Jaynes–Cummings–Hubbard model on the square brush at filling 1

Each site of the infinite square brush (a square lattice of A sites, each with one B site hanging from it) holds any number of photons a, and one two-level atom with lowering operator σ, so that n = a†a + σ†σ counts excitations. An A site (1/2 of all) has 4 square bonds and 1 pendant bond, and a B site has 1 pendant bond.
H = −Σ_square K_ij − ½ Σ_pendant K_ij + Σ u_i, with K_ij = a_i†a_j + h.c. and u = −40σ†σ − 40(a†σ + σ†a).
Bound e, the lowest energy per site at mean density ⟨n⟩ = 1.

Bounds and percentage ranges are rounded outwards (lower ends down, upper ends up), and the tail's coefficients down. Gaps and other percentages come from the printed numbers.

Anderson's bound writes H as a sum of overlapping cluster Hamiltonians h, each at least its lowest level. A chemical potential handles the density: replacing u by v = u + 30n shifts e by 30. Each h conserves N = Σ n, so small N can be diagonalized (levels at or near the minimum are rounded down, to certified floors). For the tail of large N, h is bounded by a sum of one-site floors, since ±K_ij ≤ n_i + n_j, and a tangent to the lower polariton, −20 − √(400 + 1600n), gives u ≥ −6889/126 − (800/63)n.
A square bond has h = −K₁₂ + (2/9)(v₁ + v₂). On |σ, σ⟩, |a, σ⟩, |a, a⟩, |aσ, 0⟩, |a², 0⟩ (symmetrized) it is [−40/9, −(80/9)√2, 0, 0, 0; −(80/9)√2, 40/9, −(80/9)√2, −1, 0; 0, −(80/9)√2, 40/3, 0, −2; 0, −1, 0, 40/9, −(80/9)√2; 0, 0, −2, −(80/9)√2, 40/3]. For N = 0…3 the lowest levels are 0, −8.003, −15.4955, −13.48. For whole n the floor is 2.8447n − 12.15 ≥ 2.8n − 12.15 on each end, so h ≥ 2.8N − 24.3, which is at least −13.1 from N = 4 on.
A pendant bond, from A to B, has h = −½K₁₂ + (1/9)v₁ + v₂. For N = 0…5 the lowest levels are 0, −34.723, −38.5865, −36.979, −35.02, −32.865, and none is below −30.582 from there to N = 15. For whole n the floor is 1.4223n − 6.075 ≥ 1.4n − 6.075 on A and 16.801n − 54.675 ≥ 1.4n − 54.675 on B, so h ≥ 1.4N − 60.75, which is at least −38.35 from N = 16 on.
So e ≥ −30 − 15.4955 + 1/2 × (−38.5865) ≥ −64.789.

Trial states bound e from above. The best Gutzwiller product of one-site states that was found has n = 1 on A, and n = 1 on B. On-site energy −64.721 and hopping 0 give e ≤ −64.721. Products of clusters of 2 and 1 sites, holding 1/4 of the square bonds, give −64.724. Those of 4 and 1 sites, holding 1/2 of the square bonds, give −64.728. A pair gas starts from n = 1 everywhere, each site in its lowest state, with energy −64.7214. Exciting a bond to the normalized first-order correction to its two sites costs Δ = 49.55, with matrix element τ = 0.8378 and 0.4189 on square and pendant bonds. Let ψ be the square root of a distribution that excites disjoint bonds with weight y² each, y = 0.017 and 0.0084. As ψ ≥ 0 and no off-diagonal element of H is positive, other hops can be dropped, and a bond that is excited with probability w adds at most w(Δ − 2τ/y). The monomer–dimer recursion gives w ≥ 0.0002883 and 0.00007047. With 1 and 1/2 bonds per site that adds at most −0.0158, so e ≤ −64.737.

In the table, a cluster's bonds first have equal weights within a class, each with its share of its ends. Then each u, n and bond gets its own weight. The chemical potential is optimized for every entry. Sectors up to the listed N (lower for a row's smaller clusters) are certified one by one, on symmetric states, which hold the lowest level by Perron–Frobenius. An asterisk means that the tail's floor is reached, so a higher N could do better. Gaps from the reweighted bounds to −64.737 are relative to T = 0.0319, the size of the retained hopping energy in the pair gas.
clusters | sites | N ≤ | states in the largest sector | e ≥ (equal) | e ≥ (reweighted) | gap | seconds
bonds | 2, 2 | 18 | 72 | −64.789 | −64.784* | 147% | 0.6
pairs of adjacent bonds of one class + pendant bonds | 3, 2 | 25 | 1276 | −64.769 | −64.758 | 66% | 3
4-rings + pendant bonds | 4, 2 | 32 | 11481 | −64.758 | −64.755 | 56% | 9

Once averaged over the lattice's symmetries, a state has the same ⟨n⟩, ⟨u⟩ and ⟨K⟩ throughout each class, and reweighting exploits that. The optimum of the equally weighted 4-rings + pendant bonds has these uncertified averages:
part | averages | its best share of the class's u or K
α: 4 A sites of degree 2 | ⟨n⟩ = 1.00, ⟨u⟩ = −64.647 | 0.96
4 square bonds α–α | ⟨K⟩ = 0.07 | 1.00
β: 1 A site of degree 1 | ⟨n⟩ = 1.00, ⟨u⟩ = −64.707 | 0.04
γ: 1 B site of degree 1 | ⟨n⟩ = 1.00, ⟨u⟩ = −64.720 | 1.00
1 pendant bond β–γ | ⟨K⟩ = 0.03 | 1.00
After reweighting, ⟨u⟩ = −64.658 to −64.639 on A sites, ⟨K⟩ = 0.06 on square bonds, ⟨u⟩ = −64.713 on B sites and ⟨K⟩ = 0.03 on pendant bonds. Leaving the weights of n or of u unoptimized gives −64.756 or −64.757. With all weights free, also making equivalent sites agree on every P(n) up to n = 4 gives −64.754. Thus −64.754 ≤ e ≤ −64.737, and the Gutzwiller bound is too high by 50% to 104% of T.

With the hopping scaled by s, using reweighted pairs of adjacent bonds of one class + pendant bonds (the Gutzwiller bound stays at −64.721):
s | e ≥
1/4 | −64.724
1/2 | −64.730
3/4 | −64.742
5/4 | −64.779 (limited by the tail)
3/2 | −64.806 (limited by the tail)
2 | −64.873 (limited by the tail)
As e is concave in s, the true hopping energy at s = 1 is at least (−64.873 + 64.737)/1 = −0.136 and at most (−64.737 + 64.724)/0.75 < −0.017.